Stretching zero-point energy of dibromodifluoromethane

Consider the 4 bonds of dibromodifluoromethane (SMILES FC(F)(Br)Br), leaving out all other motion: 1 and 2 are C–Br (1.957 Å, a = 1.62 Å⁻¹); 3 and 4 are C–F (1.327 Å, a = 2.18 Å⁻¹). With Δrᵢ a bond's extension and aᵢ its Morse parameter, let xᵢ = aᵢΔrᵢ ∈ ℝ, pᵢ = −i∂/∂xᵢ and yᵢ = 1 − exp(−xᵢ). Wilson's kinetic matrix and B3LYP/def2-SVP force constants, rounded and without couplings under 0.4%, give symmetric matrices g and f. In cm⁻¹, H = p·gp + y·fy, with

p·gp = 4.25(p₁² + p₂²) + 10.9(p₃² + p₄²) − 2.7p₁p₂ − 3.3(p₁p₃ + p₁p₄ + p₂p₃ + p₂p₄) − 4.2p₃p₄,
y·fy = 24000(y₁² + y₂²) + 34100(y₃² + y₄²) + 5700y₁y₂ + 7200(y₁y₃ + y₁y₄ + y₂y₃ + y₂y₄) + 8800y₃y₄.

Bound its lowest eigenvalue E. All claims are about this model, not about experiment.

Bounds, including any figure marked "at least", are rounded outwards (lower ones down, upper ones up); within lower bounds, ε and d·η/2 are rounded up, and the bonds' energies down, while the full N is shrunk slightly. The percentages below come from the printed numbers.

Uncoupled, each bond would be a Morse oscillator with energy √(gᵢᵢfᵢᵢ) − gᵢᵢ/4, in all 2·318.312 + 2·606.939 = 1850.502. Since |2gᵢⱼpᵢpⱼ| ≤ ε(gᵢᵢpᵢ² + gⱼⱼpⱼ²) for ε = |gᵢⱼ|/√(gᵢᵢgⱼⱼ), and likewise for f, paying for the cross terms leaves the shares (0.196, 0.196, 0.321, 0.321) of the gᵢᵢ and (0.629, 0.629, 0.618, 0.618) of the fᵢᵢ. So E ≥ 2·111.92 + 2·270.66 = 765.16, and with one quantum in bond 1 the next level is at least 987.78.

Completing a square with any vector field F(x) gives p·gp ≥ div F − F·g⁻¹F. Take F = N(y − η) for a matrix N with diagonal d, so that div F = Σdᵢ(1 − yᵢ), and put η = f⁻¹d/2. What remains is a quadratic form, and

E ≥ tr N − d·η/2 whenever f − Nᵀg⁻¹N ⪰ 0.

For N = diag(160.3, 160.3, 410.3, 410.3) that matrix has the pivots 14000, 13500, 8380, 25.8, and E ≥ 1141.2 − 2.33. The choice N = √(gf) makes the matrix vanish. Its trace is half the sum of the harmonic frequencies 420.5, 688.3, 1140.1, 1242.7, which before their rounding is at least 1745.81. It has d = (283.55, 283.55, 589.36, 589.36) and η = (0.00340, 0.00340, 0.00702, 0.00702), whose unrounded values give d·η/2 ≤ 5.10. A rounded version that passes the test exactly is N = [283.54, −60.6, −68.03, −68.03; −60.6, 283.54, −68.03, −68.03; −16.18, −16.18, 589.35, −32.01; −16.18, −16.18, −32.01, 589.35], which gives 1740.68.

From above, take the product of exp(−bᵢ(1 − mᵢ)xᵢ + bᵢyᵢ), with b = (75.15, 75.15, 55.93, 55.93) and means ⟨y⟩ = m = (0.00403, 0.00403, 0.00716, 0.00716). Its energy is 923.37 (kinetic) + 923.40 (variances) + 5.65 (m·fm). Ritz's method multiplies it by polynomials in y. Each distance below is to the best opposite bound, 1740.71 or 1741.05, relative to the anharmonic correction 5.10.

method | bound | distance | time
N diagonal | ≥ 1138.87 | 11800% | 30 ms
N full (16 entries) | ≥ 1740.71 | 6.7% | 5 ms
degree 0 (1 function) | ≤ 1852.5 | 2190% | 30 ms
degree 2 (15 functions) | ≤ 1759.2 | 363% | 30 ms
degree 4 (70 functions) | ≤ 1744.6 | 76% | 40 ms
degree 6 (210 functions) | ≤ 1741.8 | 21% | 50 ms
degree 8 (495 functions) | ≤ 1741.20 | 9.6% | 60 ms
degree 12 (1820 functions) | ≤ 1741.06 | 6.9% | 90 ms
degree 16 (4845 functions) | ≤ 1741.05 | 6.7% | 200 ms

Temple's inequality cannot start, since 987.78 is 753 below the trial energy. So 1740.71 ≤ E ≤ 1741.05 for dibromodifluoromethane, and the uncoupled value is too high by at least 100.

Forcing some entries of N to zero, and maximizing its trace again, shows what the 3 kinds of pair with the largest |NᵢⱼNⱼᵢ| are worth; the loss is the fall in the lower bound. Couplings are relative to the geometric mean of the diagonal, and the correlation of the y's is the Ritz state's.

pairs | bonds | in g | in f | correlation | loss
(1,2) | C–Br, C–Br | −0.318 | 0.119 | −0.250 | 110
(1,3) (1,4) (2,3) (2,4) | C–Br, C–F | −0.242 | 0.126 | −0.174 | 210
(3,4) | C–F, C–F | −0.193 | 0.129 | −0.149 | 53

Gaps and ratios use the printed bounds unless stated. Intermediate decimals and uncertified values are each rounded from full precision. The final lower bound is that of the full N, kept to eight decimals. The rounded N that is printed proves less.